Sums of squares for the cluster chain in a field

Each site n ∈ ℤ has a spin ½, with Pauli matrices Xₙ, Yₙ, Zₙ, and

H = Σₙ [−XₙZₙ₊₁Xₙ₊₂ − 0.5 Zₙ].

Bound the ground-state energy per site, e, by writing H as a constant plus squares.

Bounds are rounded outwards (lower ones down, upper ones up), but values after ≈ are rounded to the nearest. Gaps come from the printed numbers, unless stated otherwise.

Term by term, e ≥ −1.5. Anticommuting terms do better: (−X₁Z₂X₃ − 0.5Z₁)² = 1.25, so e ≥ −√1.25 ≥ −1.119.

A square A†A has a nonnegative mean, and a Pauli string's lies in [−1, 1]. Write ≃ for equality once summed over translates.
A = 8 − 2Z₁ − 2Z₃ − 7X₁Z₂X₃ has A†A = 121 − 32Z₁ − 32Z₃ + 8Z₁Z₃ − 112X₁Z₂X₃ ≃ 121 − 64Z₁ + 8Z₁Z₃ − 112X₁Z₂X₃.
B = 8 − 2Z₃ − 2Z₁Z₃ − 7X₃Z₄X₅ has B†B = 121 + 8Z₁ − 32Z₃ − 32Z₁Z₃ − 112X₃Z₄X₅ ≃ 121 − 24Z₁ − 32Z₁Z₃ − 112X₁Z₂X₃.
The summand of H is then ≃ (1/140) A†A + (1/560) B†B − 121/112, so e ≥ −121/112 ≈ −1.0804.

Matrix-product states of bond dimension χ give e ≤ −1.06249 (χ = 2), −1.0630 (χ = 4) and −1.06354 (χ = 8 to 32). From its unrounded means, the best has ⟨A†A⟩ = 0.60 and ⟨B†B⟩ = 7.0. With their weights these contribute 0.0043 + 0.0125 = 0.0168, which up to rounding is its excess over −121/112. The best product state found has −0.78125, which puts the correlation energy at about 0.28229. Gaps to −1.06354 below are fractions of that.

A semidefinite program finds the best squares built from all strings, of limited length, in a window of sites, with leftover terms of H bounded by their size:

most factors | most sites spanned | window | strings | e ≥ | gap | time
1 | 1 | 4 | 13 | −1.5 | 155% | 0.01 s
1 | 1 | 12 | 37 | −1.5 | 155% | 0.01 s
2 | 2 | 4 | 40 | −1.119 | 20% | 0.02 s
2 | 2 | 10 | 112 | −1.0702 | 2.4% | 0.05 s
2 | 3 | 6 | 100 | −1.078 | 5.1% | 0.03 s
3 | 3 | 4 | 112 | −1.119 | 20% | 0.03 s
3 | 3 | 6 | 208 | −1.078 | 5.1% | 0.1 s
2 | 3 | 10 | 184 | −1.0701 | 2.3% | 0.1 s
3 | 3 | 8 | 304 | −1.0679 | 1.5% | 0.6 s
3 | 3 | 12 | 496 | −1.06451 | 0.34% | 5 s
3 | 4 | 6 | 397 | −1.078 | 5.1% | 0.7 s
4 | 4 | 6 | 640 | −1.078 | 5.1% | 3 s

So −1.06451 ≤ e ≤ −1.06354. The lower bound comes from the row (3, 3, 12), by a separate certificate that is not printed. The row (2, 3, 10) falls from −1.0701 to −1.074 when the squares may not use YₙXₙ₊₁ anywhere, −1.074 without XₙYₙ₊₁, −1.074 without YₙYₙ₊₁ and −1.0728 without XₙXₙ₊₁. Dropping YₙXₙ₊₂, XₙYₙ₊₂, ZₙZₙ₊₁ or XₙXₙ₊₂ alone widens its unrounded gap by under 1%. Other strings, which it uses no more than these, were not tested.

uncertified mean | best row's optimum | trial state
XₙZₙ₊₁Xₙ₊₂ | 0.929 | 0.934
Zₙ | 0.270 | 0.259
ZₙZₙ₊₂ | 0.130 | 0.098